A four-state model of the quadrupole moment Θ_xx of HSAs, bounded by hand

HSAs lies in the yz plane, with z pointing from S to As and H on the +y side. It has S–H = 1.38 Å, S–As = 2.13 Å and ∠HSAs = 106°. Take the Coulomb Hamiltonian Ĥ of 8 electrons (42 more are frozen) in 8 orbitals: 17a′² 18a′² 6a″² 19a′² of Hartree–Fock (RHF) in cc-pVDZ, and the span of their 4 most occupied MP2 natural virtuals. A is the quadrupole moment Θ_xx, ½Σq(3x² − r²) over all charges q, about the centre of nuclear charge (in ea₀²).

Keep only the RHF determinant Φ and the normalized parts 18a′ 6a″ → 7a″ 20a′ of ĤΦ, 6a″ → 7a″ of AΦ and 6a″² → 7a″² of ĤΦ. In that order, rounding defines a finite model. With rows separated by semicolons, the energy above Φ's, in 0.01 Eh, is
H = [0, 9, 0, 7; 9, 83, −9, 9; 0, −9, 33, −10; 7, 9, −10, 67],
and A = 1.879 + 0.1B, with
B = [0, 0, 30, 0; 0, −18, 10, 0; 30, 10, −9, 30; 0, 0, 30, −18].
Enclose ⟨B⟩ in the lowest eigenvector ψ of H, whose eigenvalue is E₀. Bounds are rounded outwards.

The bounds on s² and 2sΔ, and the second proof's energy U, are rounded up before they are used. Widths and the percentage come from the printed numbers.

Without its first row and column, H has Gershgorin discs that start at 83 − 9 − 9 = 65, 33 − 9 − 10 = 14 and 67 − 9 − 10 = 48. By interlacing, its second eigenvalue is at least β = 14. The discs of B give −79 ≤ B ≤ 61. A trial vector with mean energy U and variance σ² is within an angle of ψ whose sine s obeys s² ≤ σ²/(σ² + (β − U)²). If B has mean b and variance Δ² in it, splitting ψ along and across it gives b − 2sΔ − s²(b + 79) ≤ ⟨B⟩ ≤ b + 2sΔ + s²(61 − b).

Φ itself has U = b = 0, σ² = 9² + 7² = 130 and Δ² = 30² = 900. So s² ≤ 130/(130 + 14²) ≈ 0.399, 2sΔ ≤ 37.9, and ⟨B⟩ lies in [−70, 63].

First-order perturbation theory gives (1, −9/83, 0/33, −7/67), and 20 times that rounds to v = (20, −2, 0, −2). Then v·v = 408, Hv = (−32, −4, 38, −12) and Bv = (0, 36, 520, 36), so U = −608/408 ≈ −1.49020, σ² = 2628/408 − U² ≈ 4.2205, b = −144/408 ≈ −0.353 and Δ² = 272992/408 − b² ≈ 669.0. So s² ≤ 4.2205/(4.2205 + 15.49²) ≈ 0.0173, 2sΔ ≤ 6.81, and ⟨B⟩ lies in [−9, 8].

Correcting each entry but the first by its residual over H_ii − U gives (20, −2 + 7/84.5, −38/34.5, −2 + 15/68.5), and 5 times that rounds to v = (100, −10, −6, −9). Then v·v = 10217, Hv = (−153, 43, −18, 67) and Bv = (−180, 120, 2684, −18), so U = −16225/10217 ≈ −1.588040, σ² = 30071/10217 − U² ≈ 0.42136, b = −35142/10217 ≈ −3.440 and Δ² = 7250980/10217 − b² ≈ 697.9. So s² ≤ 0.42136/(0.42136 + 15.588²) ≈ 0.00174, 2sΔ ≤ 2.21, and ⟨B⟩ lies in [−5.8, −1.1].

A second proof needs no gap. If H + λB − L is positive, its mean in ψ gives λ⟨B⟩ ≥ L − E₀ ≥ L − U, with U = −1.588 from the last v. Each L is just under the lowest eigenvalue of H + λB, found numerically, at the best of 12 round λ of each sign. For λ = 0.02 and L = −1.6649 that matrix is [1.6649, 9, 0.6, 7; 9, 84.3049, −8.8, 9; 0.6, −8.8, 34.4849, −9.4; 7, 9, −9.4, 68.3049]. Eliminating from the last row up, exactly but shown rounded, leaves [0.94753, 8.07766, 1.56333; 8.07766, 83.11904, −7.56144; 1.56333, −7.56144, 33.19129], then [0.87389, 8.43381; 8.43381, 81.39644], and finally 0.87389 − 8.43381²/81.39644 ≈ 3×10⁻⁵. All pivots are positive, so ⟨B⟩ ≥ (−1.6649 + 1.588)/0.02 = −3.845.

For λ = −0.02 and L = −1.539 that matrix is [1.539, 9, −0.6, 7; 9, 84.899, −9.2, 9; −0.6, −9.2, 34.719, −10.6; 7, 9, −10.6, 68.899]. Eliminating from the last row up, exactly but shown rounded, leaves [0.82781, 8.08562, 0.47694; 8.08562, 83.72337, −7.81536; 0.47694, −7.81536, 33.08821], then [0.82094, 8.19827; 8.19827, 81.87739], and finally 0.82094 − 8.19827²/81.87739 ≈ 6×10⁻⁵. All pivots are positive, so ⟨B⟩ ≤ (−1.539 + 1.588)/(−0.02) = −2.45.

The second proof's interval is 3.4 times narrower than the first proof's best. Together they put ⟨B⟩ in [−3.845, −2.45], and this model's ⟨A⟩ in [1.4945, 1.634] ea₀². Diagonalization (uncertified) gives E₀ = −1.5935, a second eigenvalue of 29.7 against β = 14, and ⟨B⟩ = −3.150, of whose size the width is 44%. With all ¹A′ states of these orbitals, ⟨A⟩ would be 1.49; the bounds cover neither the truncation nor the rounding.